4 to 18 fermions held together by a power-law potential in one dimension

N identical fermions move in the one-dimensional continuum at zero total momentum, with H = Σpᵢ²/2m + Σv(rᵢⱼ) over all pairs and v(r) = r^(5/2). Units are ħ = m = 1. They have three spin states. Bound the bottom E of the spectrum when these hold 2 + 1 + 1, 4 + 3 + 3 or 6 + 6 + 6 particles.

Bounds are rounded outwards (lower ones down, upper ones up), with each boson energy in the summary rounded up. Gaps come from the printed numbers.

Pairs. At zero total momentum H is the sum over pairs of ap² + v with a = 2/N (Hall–Post), so an even pair is above that operator's lowest even level, and an odd pair above its lowest odd one. Even pairs outnumber odd ones by at most Σ(column − row) over the Young diagram whose columns are the spin populations.
Stars. H is also half the sum, over each choice of a central particle, of the others moving independently around it in ap² + v with a = 1/(N − 1) (Lévy-Leblond). They must fill its levels by Pauli's rule. Let Fₙ be the sum of the lowest n, and F′ₙ the same for particles that must vanish at the centre, which see each odd level twice. A spin state with n particles then contributes [(N − n)Fₙ + nF′ₙ₋₁]/2.
Upper bounds come from determinants of oscillator orbitals, the lowest being exp(−r²/2s). With Q quanta, their internal kinetic energy is (Q + (1/2)(N − 1))/2s, and their potential energy is a sum of Talmi integrals Iₖ, the means of v in the densities r²ᵏ exp(−r²/2s). As v is convex in r², any tangent α + λr² lies below it, and that solvable problem bounds E from the same side (envelope theory).

N = 2 + 1 + 1. At a = 1/2 the even and odd levels are at least 0.686 and 2.205. The diagram gives 2, so at least 2 of the 6 pairs are odd, and E ≥ 4 × 0.686 + 2 × 2.205 ≥ 7.15. At a = 1/3 the lowest states are at or above 0.547, 1.761 and 3.110, so E ≥ F₂ + F′₁ + 3 F₁ = 1 × 2.308 + 1 × 1.761 + 3 × 0.547 ≥ 5.71. The determinant has Q = 1 and ⟨H⟩ = 1.25/s + 4I₀ + 2I₁. At s = 0.314, I₀, I₁, … ≈ 0.2899, 1.015, so ⟨H⟩ ≈ 3.98 + 3.19 and E ≤ 7.17. The tangent at r = 0.752 has α ≈ −0.1226 and λ ≈ 1.084, so E ≥ 6α + 2.5√(8λ) ≥ 6.62.

N = 4 + 3 + 3. At a = 1/5 the even and odd levels are at least 0.412 and 1.325. The diagram gives −3, so at least 24 of the 45 pairs are odd, and E ≥ 21 × 0.412 + 24 × 1.325 ≥ 40.45. At a = 1/9 the lowest states are at or above 0.297, 0.956, 1.689, 2.452 and 3.242, so E ≥ 3 F₄ + 2 F′₃ + 7 F₃ + 3 F′₂ = 3 × 5.394 + 2 × 4.364 + 7 × 2.942 + 3 × 1.912 ≥ 51.24. The determinant has Q = 12 and ⟨H⟩ = 8.25/s + (549/32)I₀ + (647/32)I₁ − (183/16)I₂ + (375/16)I₃ − (455/32)I₄ + (315/32)I₅. At s = 0.192, I₀, I₁, … ≈ 0.15674, 0.54860, 1.0058, 1.5086, 2.0474, 2.6162, so ⟨H⟩ ≈ 42.97 + 34.28 and E ≤ 77.25. The tangent at r = 0.872 has α ≈ −0.17751 and λ ≈ 1.1673, so E ≥ 45α + 16.5√(20λ) ≥ 71.73.

N = 6 + 6 + 6. At a = 1/9 the even and odd levels are at least 0.2975 and 0.9565. The diagram gives −27, so at least 90 of the 153 pairs are odd, and E ≥ 63 × 0.2975 + 90 × 0.9565 ≥ 104.8. At a = 1/17 the lowest states are at or above 0.2089, 0.6718, 1.1866, 1.7226, 2.2776, 2.8459 and 3.4263, so E ≥ 18 F₆ + 9 F′₅ = 18 × 8.9134 + 9 × 7.6347 ≥ 229.1. The determinant has Q = 45 and ⟨H⟩ ≈ 26.75/s + 1808.6 s^(5/4). At s = 0.139, ⟨H⟩ ≈ 192.45 + 153.50 and E ≤ 346.0. The tangent at r = 0.973 has α ≈ −0.2335 and λ ≈ 1.233, so E ≥ 153α + 53.5√(36λ) ≥ 320.7.

Summary. The first bound puts every pair in the even level. The gap is between the best lower bound and the upper one, relative to the trial state's kinetic energy.
N | no Pauli rule | parity | stars | envelope | upper bound | gap
2 + 1 + 1 | 4.11 | 7.15 | 5.71 | 6.62 | 7.17 | 0.50% (parity)
4 + 3 + 3 | 18.54 | 40.45 | 51.24 | 71.73 | 77.25 | 13% (envelope)
6 + 6 + 6 | 45.5 | 104.8 | 229.1 | 320.7 | 346.0 | 13% (envelope)
Subtracting the energy of a Gaussian state of as many bosons proves that antisymmetry costs at least 7.15 − 4.13 = 3.02 for N = 4, 71.73 − 18.59 = 53.14 for N = 10 and 320.7 − 45.6 = 275.1 for N = 18.